Weighted clusters for the spin-1/2 Heisenberg model in a field on a 1/6-depleted body-centred cubic lattice, J = (1, 1, 1), h = 1.2

Spins 1/2 sit on an infinite body-centred cubic lattice with 1/6 of its sites removed. Its 3D cell has five sites (A1, A2, B1, B2, C), and B1(−1,0,0) is B1 shifted by (−1,0,0) cells. Each cell's 16 bonds form three symmetry classes:
class 1, J₁ = 1: A1–B1, A1–B1(−1,0,0), A1–B1(0,1,0), A1–B1(−1,1,0), A2–B2, A2–B2(−1,0,0), A2–B2(0,−1,0), A2–B2(−1,−1,0) (making sheets)
class 2, J₂ = 1: A1–C(0,0,−1), A1–C(−1,0,−1), A2–C, A2–C(−1,0,0) (making one-dimensional strands)
class 3, J₃ = 1: A1–B2, A1–B2(−1,0,0), A2–B1, A2–B1(−1,0,0) (making chains)
H = Σ J Sᵢ·Sⱼ − h Σ Sᶻᵢ counts each bond once, with h = 1.2 and ħ = 1. Bound the ground-state energy per site, e.

Bounds are rounded outwards (lower ones down, upper ones up), and the levels in the term-by-term sum down. Unless stated otherwise, gaps and percentages come from the printed numbers.

Let c₁, c₂, c₃ be the means of ⟨S·S⟩ over each class and m(A), m(B), m(C) those of ⟨Sᶻ⟩ over each letter's sites. Then e = 1.6 c₁ + 0.8 c₂ + 0.8 c₃ − 0.48 m(A) − 0.48 m(B) − 0.24 m(C). Let each bond take the field 0.15 |J| from an A site, 0.2 |J| from a B site and 0.3 |J| from a C site. One bond splits by its total Sᶻ, with levels −0.25 ± √0.250625, 0.075, 0.425 in classes 1 and 3; −0.25 ± √0.255625, 0.025, 0.475 in class 2. Term by term, e ≥ −(12/5) × 0.7507 − (4/5) × 0.7556 > −2.4062.

Any state bounds e from above. These repeat a unit along the given cell vectors, perhaps with commuting or disjoint gates on top, so that interval arithmetic can evaluate them on the infinite lattice.
optimized unit | repeated by | e ≤
five unentangled spins | (1,0,0) (0,1,0) (0,0,1) | −0.92 + 10⁻⁶
five spins with 16 commuting gates exp(−iθSᶻSᶻ), one a bond, in local axes | (1,0,0) (0,1,0) (0,0,1) | −1.0472
one 15-site cluster | (2,1,0) (1,−1,0) (0,1,1) | −0.9990
one 15-site cluster joined by three 4-site and one 3-site gate | (2,1,0) (1,−1,0) (0,1,1) | −1.0354

For Anderson's cluster bound, spread one cell's total couplings, 8 for c₁, 4 for c₂, 4 for c₃, −2.4 for m(A), −2.4 for m(B) and −1.2 for m(C), over the matching terms in a cluster, to make an operator W. Averaged over its symmetry copies, ⟨W⟩ = 5e in the ground state, so e ≥ λ/5 for its lowest eigenvalue λ. The weights can be tuned, and other terms added with weights that cancel over equivalent places, since neither changes that average. These are five of 38 clusters tried with tuned weights, each the best trade-off of bound and simplicity in its size range, except IV, picked as a weaker contrast:
I, a class-2 bond with five of its ten neighbours: A1, C(0,0,−1), A1(1,0,0), B2, B2(−1,0,0), B1, B1(0,1,0)
II, a class-2 bond with seven of its ten neighbours: A1, C(0,0,−1), A1(1,0,0), B2, B2(−1,0,0), B1, B1(0,1,0), B1(−1,0,0), B1(−1,1,0)
III, a class-1 square with six of its 18 neighbours and two further sites: A1, B1, A1(1,0,0), B1(0,1,0), B2, C(0,0,−1), A2(0,0,−1), A2(1,0,−1), A2, A2(1,0,0), A2(0,1,0), A2(1,1,0)
IV, a class-2 square with four of its 16 neighbours and four further sites: A1, C(0,0,−1), A2(0,0,−1), C(−1,0,−1), B2, B1(0,0,−1), B2(−1,0,0), B1(−1,0,−1), A2, A1(0,0,−1), A2(0,1,0), A1(0,−1,−1)
V, a class-1 square with eight of its 18 neighbours and two further sites: A1, B1, A1(1,0,0), B1(0,1,0), B2, C(0,0,−1), C(1,0,−1), C(−1,0,−1), A2(0,0,−1), A2(1,0,−1), A2, A2(1,0,0), A2(0,1,0), A2(1,1,0)

The table has certified lower bounds on e, with the number of free weights in brackets. The gap is from a row's best bound to the best trial state's energy, relative to that energy's magnitude, 1.0472.
cluster | sites | bonds by class | equal weights | tuned weights | added pair terms | added three-site terms | gap | seconds
I | 7 | 4+2+3 | −1.3262 | −1.2861 (7) | −1.2861 (15) | −1.2860 (34) | 23% | 0.8
II | 9 | 6+2+3 | −1.2549 | −1.2060 (9) | −1.2060 (27) | −1.2060 (85) | 15% | 0.9
III | 12 | 8+4+6 | −1.1809 | −1.1382 (6) | −1.1362 (16) | −1.1355 (47) | 8.4% | 6
IV | 12 | 8+4+4 | −1.3333 | −1.3333 (1) | none free | none free | 27% | 1
V | 14 | 8+8+6 | −1.1915 | −1.1324 (9) | −1.1267 (27) | not run | 7.6% | 13
On V, tuned weights close 41% of the gap from −1.1915 and added pair terms 4.0%. The 9 sites of II beat the 12 of IV by 0.1273.

Number the sites of III from 1 to 12. Each row's terms share its weight evenly.
for | terms | equal weight | mean in a ground state of that W | tuned weight
c₁ | 1–2, 1–4, 2–3, 3–4 | 4 | −0.365 | 0.6
c₁ | 5–9, 5–10, 5–11, 5–12 | 4 | −0.343 | 7.4
c₂ | 1–6, 3–6 | 2 | −0.309 | 2.2
c₂ | 6–7, 6–8 | 2 | −0.351 | 1.8
c₃ | 1–5, 3–5 | 4/3 | −0.260 | 3.8
c₃ | 2–9, 2–10, 4–11, 4–12 | 8/3 | −0.317 | 0.2
m(A) | 1, 3 | −0.6 | −0.208 | −0.9
m(A) | 7, 8 | −0.6 | −0.030 | −0.4
m(A) | 9, 10, 11, 12 | −1.2 | −0.113 | −1.1
m(B) | 2, 4 | −1.6 | 0.249 | −0.1
m(B) | 5 | −0.8 | 0.188 | −2.3
m(C) | 6 | −1.2 | 0.240 | −1.2
Equal weights let m(A) be −0.208 on site 1 but −0.030 on the equivalent site 7. Tuning gives these two terms the weights −0.45 and −0.20, and both means become −0.279 in a mixture of the tuned W's lowest states. For total Sᶻ = −3, −2, −1, 0, 1, W's lowest levels are −5.4426, −5.6738, −5.6919, −5.6864, −5.6498, and no other sector goes below the least of them. With these rounded weights, interval Cholesky factorization proves W ≥ −5.6920, so e ≥ −1.1384. The table's −1.1382 comes from a separate certificate, with the weights tuned to seven decimals.

That optimum still tells apart operators that the lattice makes equivalent. Added terms equalize the sets (a) and (b) in turn, each the best of up to four tried, using three of the ten further free weights.
set | added terms | mean just before its turn | weight
(a) | Sᶻ₁Sᶻ₃ | 0.088 | 0.37
(a) | Sᶻ₇Sᶻ₈ | 0.065 | −0.13
(a) | Sᶻ₉Sᶻ₁₀, Sᶻ₁₁Sᶻ₁₂ | 0.065 | −0.24
(b) | Sᶻ₁Sᶻ₅, Sᶻ₃Sᶻ₅ | −0.114 | −0.52
(b) | Sᶻ₂Sᶻ₉, Sᶻ₂Sᶻ₁₀, Sᶻ₄Sᶻ₁₁, Sᶻ₄Sᶻ₁₂ | −0.108 | 0.52
The twelve earlier weights are now 0.77, 7.23, 2.28, 1.72, 4.01, −0.01, −0.58, −0.44, −1.38, −0.01, −2.39, −1.2. With this rounding, W ≥ −5.6812, so e ≥ −1.1363, a gain of 0.0021. With unrounded weights, the two steps bring 83% and 17% of the gain. The table's −1.1362 comes from a separate certificate, with all 16 free weights tuned to seven decimals.

The best lower bound is the table's entry for V with added pair terms, whose certificate isn't printed. So −1.1267 ≤ e ≤ −1.0472, which is 0.1272 to 0.2067 below the unentangled state's −0.92.
uncertified mean | optimum of cluster V | best trial state | difference × coefficient in e
c₁ | −0.3222 | −0.2858 | 0.0582
c₂ | −0.3323 | −0.3021 | 0.0242
c₃ | −0.3141 | −0.2858 | 0.0226
m(A) | −0.2939 | −0.4527 | 0.0762
m(B) | 0.3144 | 0.4673 | −0.0734
m(C) | 0.3504 | 0.4693 | −0.0285
The last column adds up to 0.0793, which differs from cluster V's gap of 0.0795 owing to rounding.

Retuning cluster III, without added terms, at other values of h gives these bounds, beside some of its uncertified means:
h | e ≥ | m(A) | m(B) | m(C)
0.45 | −1.0938 | −0.26 | 0.24 | 0.25
0.7 | −1.1059 | −0.28 | 0.27 | 0.28
0.95 | −1.1208 | −0.27 | 0.28 | 0.29
1.45 | −1.1588 | −0.12 | 0.23 | 0.26
1.7 | −1.1842 | −0.13 | 0.25 | 0.29
2.2 | −1.2446 | −0.01 | 0.23 | 0.28
Used as a trial state at another h, the original ground state has energy e + (−0.4 m(A) − 0.4 m(B) − 0.2 m(C))(h − 1.2), which can't be below that row's bound. Since e ≤ −1.0472, h = 2.2 gives 0.4 m(A) + 0.4 m(B) + 0.2 m(C) ≤ (−1.2446 + 1.0472)/(−1) ≤ 0.198 and h = 0.45 gives 0.4 m(A) + 0.4 m(B) + 0.2 m(C) ≥ (−1.0938 + 1.0472)/0.75 ≥ −0.063.